Bounds on HeH₅⁵⁺ (centred pentagon, R = 2 bohr) carried over from other molecules

Two electrons move in the continuum around fixed nuclei: H(1), H(2), H(3), H(4) and H(5) go round a regular pentagon, at a distance R from He at its centre, where R = 2. In atomic units Ĥ = h₁ + h₂ + 1/r₁₂, with h = −∇²/2 − 2/r_He − 1/r_H(1) − 1/r_H(2) − 1/r_H(3) − 1/r_H(4) − 1/r_H(5). Energies omit the nuclear repulsion, 5·2/2 + 5·1/2.351 + 5·1/3.804 ≈ 8.441. The point group is D5h, with He at (0, 0, 0) and H(1) at (2.00, 0, 0) and the others placed by symmetry. How well do certified results for other charges and sizes bound the energy E of its lowest singlet and triplet, with no new integral?

Bounds are rounded outwards (lower ones down, upper ones up), with L/κ and its weighted sum rounded down and the cost of missing charge up. Percentages come from the printed numbers.

Let another molecule have the certified lower bound L, and fit on some of these centres when enlarged κ times. Scaling gives κT − ΣZ/r + 1/r₁₂ ≥ L/κ with its charges Z, where T is the kinetic energy. Averaging over equivalent placings shares those charges out. From a library of solved molecules of comparable charge and size, a linear program picks some, with weights w that use no more repulsion than Ĥ has (Σw ≤ 1), and leave a share t = 1 − Σwκ ≥ 0 of T. If charges totalling z are missing once w is rounded down, they and tT are bounded like a hydrogenic atom, which costs z²/t for singlets and 5z²/(8t) for triplets. Then E is at least Σ wL/κ less that cost. Each row names a molecule, its charges and the centres that it is put on, and κ is the first two centres' distance here over that in the molecule (rounded up if irrational).

singlets of diatomics | L | κ | Z at He | Z at H(1) | L/κ | w
Li₂⁴⁺ (3, 3) on He, H(1) | −11.539 | 2/2 = 1 | 3 | 0.6 | −11.539 | 0.124
Li₂⁴⁺ (3, 3) on He, H(1) | −10.670 | 2/3 = 2/3 | 3 | 0.6 | −16.005 | 0.125
Li₂⁴⁺ (3, 3) on H(1), H(2) | −10.670 | 2.351141/3 ≈ 0.78372 | 0 | 1.2 | −13.615 | 0.5
B₂⁸⁺ (5, 5) on He, H(1) | −32.327 | 2/1.25 = 1.6 | 5 | 1 | −20.205 | 0.25
weighted sum |  | 149879/150000 | 1.997 | 0.9994 | −15.2903 | 0.999

With z = 0.003 + 5·0.0006 and t = 121/150000, E ≥ −15.2903 − 0.0447 = −15.3350.

singlets of up to five centres | L | κ | Z at He | Z at H(1) | L/κ | w
B₂⁸⁺ (5, 5) on He, H(1) | −29.508 | 2/2 = 1 | 5 | 1 | −29.508 | 0.12
CB⁹⁺ (6, 5) on He, H(1) | −40.480 | 2/1.25 = 1.6 | 6 | 1 | −25.300 | 0.233
H₅³⁺ (1, 1, 1, 1, 1) on H(1), H(2), H(3), H(4), H(5) | −3.217 | 2.351141/3 ≈ 0.78372 | 0 | 1 | −4.105 | 0.646
weighted sum |  | 0.99908312 | 1.998 | 0.999 | −12.0877 | 0.999

With z = 0.002 + 5·0.001 and t = 0.00091688, E ≥ −12.0877 − 0.0535 = −12.1412.

singlets of up to six centres | L | κ | Z at He | Z at H(1) | L/κ | w
H₆⁴⁺ (1, 1, 1, 1, 1, 1) on He, H(1), H(2), H(3), H(4), H(5) | −3.893 | 2/3 = 2/3 | 1 | 1 | −5.840 | 0.5
LiH₅⁶⁺ (3, 1, 1, 1, 1, 1) on He, H(1), H(2), H(3), H(4), H(5) | −13.955 | 2/1.5 = 4/3 | 3 | 1 | −10.467 | 0.5
weighted sum |  | 1 | 2 | 1 | −8.1535 | 1

No charge is missing, so E ≥ −8.1535. From above, the library's best singlet trial function for this shape, that of LiH₅⁶⁺ (3, 1, 1, 1, 1, 1) on He, H(1), H(2), H(3), H(4), H(5), with κ = 4/3, has T ≤ 7.303, 1/r₁₂ ≤ 1.569 and Σ1/r ≥ 5.375 at He and 1.339 at H(1)/H(2)/H(3)/H(4)/H(5), so E ≤ 7.303/(4/3)² + (1.569 − 2·5.375 − 5·1.339)/(4/3) ≤ −7.799.

triplets of diatomics | L | κ | Z at He | Z at H(1) | L/κ | w
Li₂⁴⁺ (3, 3) on H(1), H(2) | −10.670 | 2.351141/3 ≈ 0.78372 | 0 | 1.2 | −13.615 | 0.464
BeLi⁵⁺ (4, 3) on He, H(1) | −15.518 | 2/2 = 1 | 4 | 0.6 | −15.518 | 0.356
Be₂⁶⁺ (4, 4) on H(1), H(3) | −18.805 | 3.804226/2.5 ≈ 1.5217 | 0 | 1.6 | −12.358 | 0.082
CB⁹⁺ (6, 5) on He, H(1) | −38.546 | 2/1.25 = 1.6 | 6 | 1 | −24.092 | 0.095
weighted sum |  | 0.99642548 | 1.994 | 0.9966 | −15.1439 | 0.997

With z = 0.006 + 5·0.0034 and t = 0.00357452, E ≥ −15.1439 − 0.0925 = −15.2364.

triplets of up to five centres | L | κ | Z at He | Z at H(1) | L/κ | w
B₂⁸⁺ (5, 5) on He, H(1) | −29.508 | 2/2 = 1 | 5 | 1 | −29.508 | 0.12
CB⁹⁺ (6, 5) on He, H(1) | −38.546 | 2/1.25 = 1.6 | 6 | 1 | −24.092 | 0.233
H₅³⁺ (1, 1, 1, 1, 1) on H(1), H(2), H(3), H(4), H(5) | −3.121 | 2.351141/3 ≈ 0.78372 | 0 | 1 | −3.983 | 0.646
weighted sum |  | 0.99908312 | 1.998 | 0.999 | −11.7275 | 0.999

With z = 0.002 + 5·0.001 and t = 0.00091688, E ≥ −11.7275 − 0.0335 = −11.7610.

triplets of up to six centres | L | κ | Z at He | Z at H(1) | L/κ | w
H₆⁴⁺ (1, 1, 1, 1, 1, 1) on He, H(1), H(2), H(3), H(4), H(5) | −3.713 | 2/3 = 2/3 | 1 | 1 | −5.570 | 0.5
LiH₅⁶⁺ (3, 1, 1, 1, 1, 1) on He, H(1), H(2), H(3), H(4), H(5) | −11.526 | 2/1.5 = 4/3 | 3 | 1 | −8.645 | 0.5
weighted sum |  | 1 | 2 | 1 | −7.1075 | 1

No charge is missing, so E ≥ −7.1075. From above, the library's best triplet trial function for this shape, that of LiH₅⁶⁺ (3, 1, 1, 1, 1, 1) on He, H(1), H(2), H(3), H(4), H(5), with κ = 4/3, has T ≤ 5.893, 1/r₁₂ ≤ 0.734 and Σ1/r ≥ 3.770 at He and 1.367 at H(1)/H(2)/H(3)/H(4)/H(5), so E ≤ 5.893/(4/3)² + (0.734 − 2·3.770 − 5·1.367)/(4/3) ≤ −6.915.

Solving this system directly shows the losses. In brackets is each bound's distance from the direct upper bound, relative to the ionization energy (the ion's ground energy, from a separate trial function, less this level's upper bound: −4.506 + 7.918 = 3.412 for ¹A₁′, −4.506 + 6.975 = 2.469 for ³E₁′):

spin | direct enclosure | direct, without electron repulsion | carried lower bounds | carried upper bound
singlet | [−7.918763, −7.918680] | −9.014 (32%) | −15.3350 (217%), −12.1412 (124%), −8.1535 (6.9%) | −7.799 (3.5%)
triplet | [−6.975684, −6.975576] | −7.517 (22%) | −15.2364 (335%), −11.7610 (194%), −7.1075 (5.3%) | −6.915 (2.5%)

The carried bounds alone put the triplet at least 0.6915 above the singlet.